Nine spin-polarized electrons on Haldane's sphere at 2l = 16 with gate-screened repulsion

N = 9 spin-polarized electrons share the 17 orbitals of one Landau level on a sphere, a finite shell with l = 8. That is the value 2l = (7/3) N − 5 of Jain's ν = 3/7 state. With n_m the number of pairs of angular momentum 2l − m (m odd), and Haldane's pseudopotentials V_m as coefficients,
H = 0.1508 n₁ + 0.05 n₃ + 0.028 n₅ + 0.0195 n₇ + 0.0153 n₉ + 0.013 n₁₁ + 0.0118 n₁₃ + 0.0111 n₁₅.
These are the rounded values for 1/r − 1/√(r² + 4) (in units of e²/εℓ) in the n = 0 Landau level, with r the chord in magnetic lengths ℓ and radius √8. There is no neutralizing background. Bound the ground-state energy E.

Bounds are rounded outwards (lower ones down, upper ones up), and the certificate's constant down. Gaps come from the printed numbers, and the shares of the excess are rounded to sum to 100%.

The 8 numbers n_m ≥ 0 sum to 36. Spread evenly over the pair states they give 1.993, the mean energy of all 24,310 states. The occupations 01111000001111100 of the L_z orbitals give E ≤ 1.721. An unrestricted determinant (0.1 s) gives E ≤ 1.681. The best vector in 910 occupation states (50 ms) gives E ≤ 1.546. Gaps to the best upper bound are given as shares of the 0.447 gained below that mean.

Minimizing ⟨H⟩ over mean n_m, under conditions that every state obeys, bounds E from below. The rank-k density multipole has the square G_k = 9 + 2 Σ R_k(m) n_m ≥ 0, where the 6j symbol in R_k(m) = 17(−1)^m{8 8 16−m; 8 8 k} makes it a polynomial in x = (16 − m)(17 − m)/144 − 1: R₁ = x, R₂ = (144 x² + x − 48)/95. The eight holes form h_m = n_m − (1/17) w_m ≥ 0 pairs in a channel of w_m states, so n₁ ≥ 31/17, n₃ ≥ 27/17, n₅ ≥ 23/17 and so on.
With G₁ alone, the minimum 0.964 has n₅ = 216/7 and n₇ = 36/7, where R₁ ≈ −0.083, −0.375 and G₁ = 0. Dually, with rounded multipliers, every V_m ≥ 0.0304 + 0.0291 R₁, and Σ R_k n_m ≥ −4.5, so E ≥ 36·0.0304 − 4.5·0.0291 ≥ 0.963.
With G₁ and G₂ alone, the minimum 1.237 has n₃ ≈ 16.61, n₅ ≈ 11.34 and n₁₅ ≈ 8.05, where R₂ ≈ −0.397, −0.496, 0.958 and G₁ = G₂ = 0. Dually, again with rounded multipliers, every V_m ≥ 0.0443 + 0.0567 R₁ + 0.0236 R₂, so E ≥ 36·0.0443 − 4.5·0.0803 ≥ 1.233.
With G₁, …, G₃ alone, the minimum 1.364 has n₁ ≈ 1.07, n₃ ≈ 19.67, n₉ ≈ 9.27 and n₁₁ ≈ 5.99, where R₃ ≈ −0.246, −0.373, 0.360, −0.039 and G₁ = G₂ = G₃ = 0.
With G₁, …, G₈ alone, the minimum 1.377 has n₁ ≈ 1.31, n₃ ≈ 18.71, n₅ ≈ 1.04, n₇ ≈ 0.616, n₉ ≈ 7.47 and n₁₁ ≈ 6.85, where R₈ ≈ −0.095, −0.354, 0.319, −0.291, 0.156, 0.136 and G₁ = G₂ = G₃ = G₇ = G₈ = 0.
Each row gives the bound, and the multipole that its minimum violates most, both from unrounded n_m.
conditions | E ≥ | gap | worst multipole | time
G_k, k ≤ 1 | 0.964 | 130% | G₂ = −25 | <1 ms
G_k, k ≤ 2 | 1.237 | 69% | G₃ = −16 | <1 ms
G_k, k ≤ 3 | 1.364 | 41% | G₉ = −4.6 | <1 ms
G_k, k ≤ 4 | 1.364 | 41% | G₉ = −4.6 | <1 ms
G_k, k ≤ 5 | 1.364 | 41% | G₉ = −4.6 | 1 ms
G_k, k ≤ 6 | 1.364 | 41% | G₉ = −4.6 | 1 ms
G_k, k ≤ 8 | 1.377 | 38% | G₉ = −5.2 | 2 ms
G_k, k ≤ 10 | 1.421 | 28% | all ≥ 0 | 2 ms
all G_k, holes | 1.422 | 28% | all ≥ 0 | 4 ms
Onsager's choice, subtracting the potential's own multipole expansion, gives 0.256 (gap 289%).

A rounded certificate for the full linear program subtracts
0.0559 G₁ + 0.0366 G₂ + 0.0123 G₃ + 0.0032 G₈ + 0.0102 G₉ + 0.0081 G₁₀ + 0.0032 h₁₅
from H, leaving the constant −1.13614 and pair energies ≥ 0.07100. So E ≥ 36·0.07100 − 1.13614 ≥ 1.419. The best trial state's excess of 0.127 over that sits, by unrounded values, in G₂ (34%), G₃ (28%), G₁₀ (15%), G₉ (14%) and G₈ (7%), with the other 2% in smaller terms. The unrounded certificate, which isn't printed, proves the stronger 1.422.

For cubic O, O†O + OO† has no three-body part, so it constrains the n_m too. Its positivity for O = a†a†a† (T1: 19 blocks up to 3×3, 40 ms) gives 1.496 (gap 11%). Adding O = a†a†a (T2: 23 blocks up to 8×8, 0.1 s) gives 1.532 (gap 3.1%). In all, 1.532 ≤ E ≤ 1.546, with the lower bound from the run with T2, whose own certificate isn't printed.

The mean n_m at each optimum, and the structure factor from all the unrounded n_m (uncertified):
m | x | spread evenly | linear program | + T1, T2 | best trial
1 | 0.67 | 8.21 | 2.14 | 3.68 | 3.83
3 | 0.26 | 7.15 | 15.47 | 11.86 | 11.72
5 | −0.08 | 6.09 | 4.20 | 5.94 | 5.66
7 | −0.38 | 5.03 | 2.22 | 3.49 | 3.67
9 | −0.61 | 3.97 | 5.33 | 4.44 | 4.60
11 | −0.79 | 2.91 | 4.22 | 4.04 | 4.10
13 | −0.92 | 1.85 | 2.24 | 2.04 | 1.94
15 | −0.99 | 0.79 | 0.18 | 0.50 | 0.47
G_k/9 for k = 1, …, 12, linear program: 0, 0, 0, 0.86, 2.33, 1.17, 0.41, 0, 0, 0, 0.43, 0.78.
+ T1, T2: 0.00, 0.11, 0.27, 0.90, 1.64, 0.86, 0.53, 0.31, 0.20, 0.23, 0.38, 0.57.
Best trial: 0.00, 0.13, 0.31, 0.83, 1.62, 0.87, 0.52, 0.30, 0.19, 0.26, 0.40, 0.57.

Adding ⟨H⟩ ≤ 1.546 and extremizing each quantity proves that every ground state has 3.66 ≤ ⟨n₁⟩ ≤ 3.92, 11.20 ≤ ⟨n₃⟩ ≤ 12.34, 10.41 ≤ ⟨G₅⟩ ≤ 17.11 and G₁ ≤ 0.272. As L(L + 1) = 72 G₁, its angular momentum is L ≤ 3, out of a possible 36.